Temple and Schur bounds for Fe₅ as a sulfide-bridged cubane with a dangling site

Sites 1, 2, 3, 5 are Fe²⁺ (s = 2); site 4 is Fe³⁺ (s = 5/2). H = Σ J Sᵢ·Sⱼ over 7 bonds (model values, cm⁻¹):
J = 150 on 4–5
J = 100 on 1–2, 1–4, 2–3, 2–4, 3–4
J = 80 on 1–3
Bound E(S), the lowest energy of total spin S, and find the ground state's spin.

Bounds are rounded outwards (lower ones down, upper ones up), and the squared elements w and the terms of Schur's sum are rounded up. Errors and differences come from the printed numbers.

With S(…) summing spins, H is H₀ = 80 S₁·S₃ + 100 S(1,3)·S₂ + 100 S(1,2,3,5)·S₄ plus V = 50 S₄·S₅. If S(1,3), S(1,2,3) and S(1,2,3,5) have spins a, b and c, H₀ has Kambe's levels ε = −10 a(a+1) + 50 b(b+1) − 50 c(c+1) + 50 S(S+1) − 1217.5. Also 50 S₄·S₅ ≥ −50×2×(5/2 + 1) = −350.

By Weyl, a sector's nth level is at least its nth ε − 350; ρ is this bound for n = 2. Its first Kambe state has ⟨H⟩ = η ≥ E, where each bond of V adds J × projection factors × the dot product of the groups it joins. V's squared elements w to other states follow from 6j symbols, and only nonzero ones are listed. Temple gives E ≥ η − Σw/(ρ − η) if η < ρ. The Schur complement gives E ≥ L if L < ρ and Σ w/(ε − 350 − L) ≤ η − L.

S = 3/2, 60 multiplets: (a, b, c) = (4, 2, 4) at ε = −1930, (3, 2, 4) at −1850, (2, 2, 4) at −1790, (1, 2, 4) at −1750, …
  η = −1930 + 50×(1/2)×(−25/2) = −2242.5, and ρ = −2200.
  To (4, 2, 3) at −1530: w = 50²×135/112 < 3014
  Temple: E ≥ −2242.5 − 3014/42.5 ≥ −2313.42, worse than Weyl's −2280.
  Schur: L = −2250.64 works, as 3014/370.64 ≤ 8.132 ≤ 8.14.

S = 5/2, 75 multiplets: (a, b, c) = (4, 3, 5) at ε = −1880, (3, 3, 5) at −1800, (2, 3, 5) at −1740, (1, 3, 5) at −1700, …
  η = −1880 + 50×(2/5)×(−15) = −2180, and ρ = −2150.
  To (4, 3, 4) at −1380: w = 50²×11/6 < 4584
  Temple: E ≥ −2180 − 4584/30 ≥ −2332.80, worse than Weyl's −2230.
  Schur: L = −2189.97 works, as 4584/459.97 ≤ 9.966 ≤ 9.97.

Diagonalization certifies −2248.581 ≤ E(3/2) ≤ −2248.580. Errors from that upper end, relative to η − E ≈ −2242.5 + 2248.58 = 6.08, with Schur and Ritz keeping the lowest Kambe states exactly:
  Weyl: ≥ −2280 (517%)
  Temple: ≥ −2313.42 (1066%)
  1 to 10 states: ≥ −2250.64 (34%), ≤ −2242.5 (100%)
  16 states: ≥ −2248.620 (0.66%), ≤ −2248.45 (2.1%)
Second-order perturbation theory, −2242.5 − 3014/400 ≈ −2250.04, is too low by 24% of η − E.

For other spins Weyl gives E(1/2) ≥ −2150 from (3, 1, 3), E(7/2) ≥ −2080 from (4, 4, 6), E(9/2) ≥ −1830 from (4, 5, 7), and no less for the rest. So S = 3/2 is lowest, by between −2189.97 + 2248.58 = 58.61 and −2180 + 2248.581 = 68.581 cm⁻¹.